A waveguide of width 5 with one bulge

x | 0 | 2 | 3 | 9 | 11 | 13 | 16 | 17 | 20 | 24
ceiling | 5 | 4 | 7 | 5 | 6 | 7 | 9 | 9 | 7 | 5
floor | 0 | 1 | 2 | 1 | −1 | 0 | 1 | 0 | −1 | 0

Two hard walls run straight between these heights, and level beyond them. Bound the eigenvalues λₙ of −∇² below the continuum.

Bounds are rounded outwards (lower ones down, upper ones up), and all levels with the potential V are rounded down. Gaps and percentages come from the printed numbers.

The continuum's edge is π²/25 = 0.3947842. A cross-section of width w costs at least V = π²/w², so the lowest level of −f″ + Vf is a lower bound. Trial states f(x) times the local transverse ground state instead see W = V + (π²(a² + ab + b²)/3 + (a − b)²/4)/w², where a and b are the floor's and ceiling's slopes. So every level of −f″ + Wf is an upper bound (Born–Huang).

x | w | a, b | Ww²
0 to 2 | 5 to 3 | 1/2, −1/2 | 13π²/12 + 1/4 = 10.94
2 to 3 | 3 to 5 | 1, 3 | 16π²/3 + 1 = 53.64
3 to 9 | 5 to 4 | −1/6, −1/3 | 115π²/108 + 1/144 = 10.52
9 to 11 | 4 to 7 | −1, 1/2 | 5π²/4 + 9/16 = 12.90
11 to 13 | 7 | 1/2, 1/2 | 5π²/4 = 12.34
13 to 16 | 7 to 8 | 1/3, 2/3 | 34π²/27 + 1/36 = 12.46
16 to 17 | 8 to 9 | −1, 0 | 4π²/3 + 1/4 = 13.41
17 to 20 | 9 to 8 | −1/3, −2/3 | 34π²/27 + 1/36 = 12.46
20 to 24 | 8 to 5 | 1/4, −1/2 | 17π²/16 + 9/64 = 10.63

At the energy edge − κ², the solution that decays on the left starts with f′/f = κ. By Sturm, a level lies lower exactly if f has a node or ends with f′/f < −κ. In unit steps, integrate with each step's least V at κ = 0.46, and with its largest W at κ = 0.38. The integration carries unrounded values.

to x | w there | least V | f′/f | largest W | f′/f
1 | 4 | 0.395 | 0.460 | 0.684 | 0.570
2 | 3 | 0.617 | 0.599 | 1.216 | 0.912
3 | 5 | 0.395 | 0.511 | 5.960 | 2.372
4 | 29/6 | 0.395 | 0.480 | 0.450 | 0.793
5 | 14/3 | 0.422 | 0.486 | 0.483 | 0.581
6 | 9/2 | 0.453 | 0.507 | 0.519 | 0.540
7 | 13/3 | 0.487 | 0.536 | 0.560 | 0.551
8 | 25/6 | 0.526 | 0.570 | 0.606 | 0.582
9 | 4 | 0.568 | 0.606 | 0.657 | 0.622
10 | 11/2 | 0.326 | 0.470 | 0.806 | 0.716
11 | 7 | 0.201 | 0.333 | 0.426 | 0.526
12 | 7 | 0.201 | 0.264 | 0.252 | 0.346
13 | 7 | 0.201 | 0.223 | 0.252 | 0.258
14 | 22/3 | 0.184 | 0.183 | 0.254 | 0.208
15 | 23/3 | 0.168 | 0.141 | 0.232 | 0.157
16 | 8 | 0.154 | 0.098 | 0.212 | 0.101
17 | 9 | 0.122 | 0.032 | 0.210 | 0.054
18 | 26/3 | 0.122 | −0.029 | 0.166 | −0.031
19 | 25/3 | 0.131 | −0.085 | 0.179 | −0.107
20 | 8 | 0.142 | −0.138 | 0.195 | −0.184
21 | 29/4 | 0.154 | −0.194 | 0.202 | −0.286
22 | 13/2 | 0.188 | −0.235 | 0.252 | −0.400
23 | 23/4 | 0.234 | −0.242 | 0.321 | −0.542
24 | 5 | 0.299 | −0.171 | 0.425 | −0.772

The first ends above −0.46 with no node, so no level is below 0.1831. The second ends below −0.38, so λ₁ ≤ 0.2504. These and finer steps give these levels, where with V only the first is a bound:

step | levels with V | with W
1 | 0.1865, 0.3034 | 0.2484, 0.3776
1/4 | 0.1935, 0.3156 | 0.2372, 0.3623
1/32 | 0.1958, 0.3195 | 0.2342, 0.3580

Cutting off a lead 1.5 widths down with a Robin wall of coefficient κ leaves a tail that costs at least its threshold minus κ². So λₙ is at least the smaller of that and the cut region's n-th level, which finite elements bound by Lehmann–Goerisch. The same functions, with tails that decay at the rate κ, give upper bounds. Binding is the edge minus the upper bound.

n | κ | lower | upper | binding/edge | gap/binding
1 | 0.4175 | 0.220415 | 0.220417 | 44.2% | 0.0011%
2 | 0.2321 | 0.340867 | 0.340869 | 13.7% | 0.0037%

Neumann cuts at x = 0 and 24 leave level 3 at or above 0.4564, so exactly two levels lie below the edge. Of the binding energies of the first two, in steps of 1/32, V gives 114% and 140%, and W gives 92% and 68%.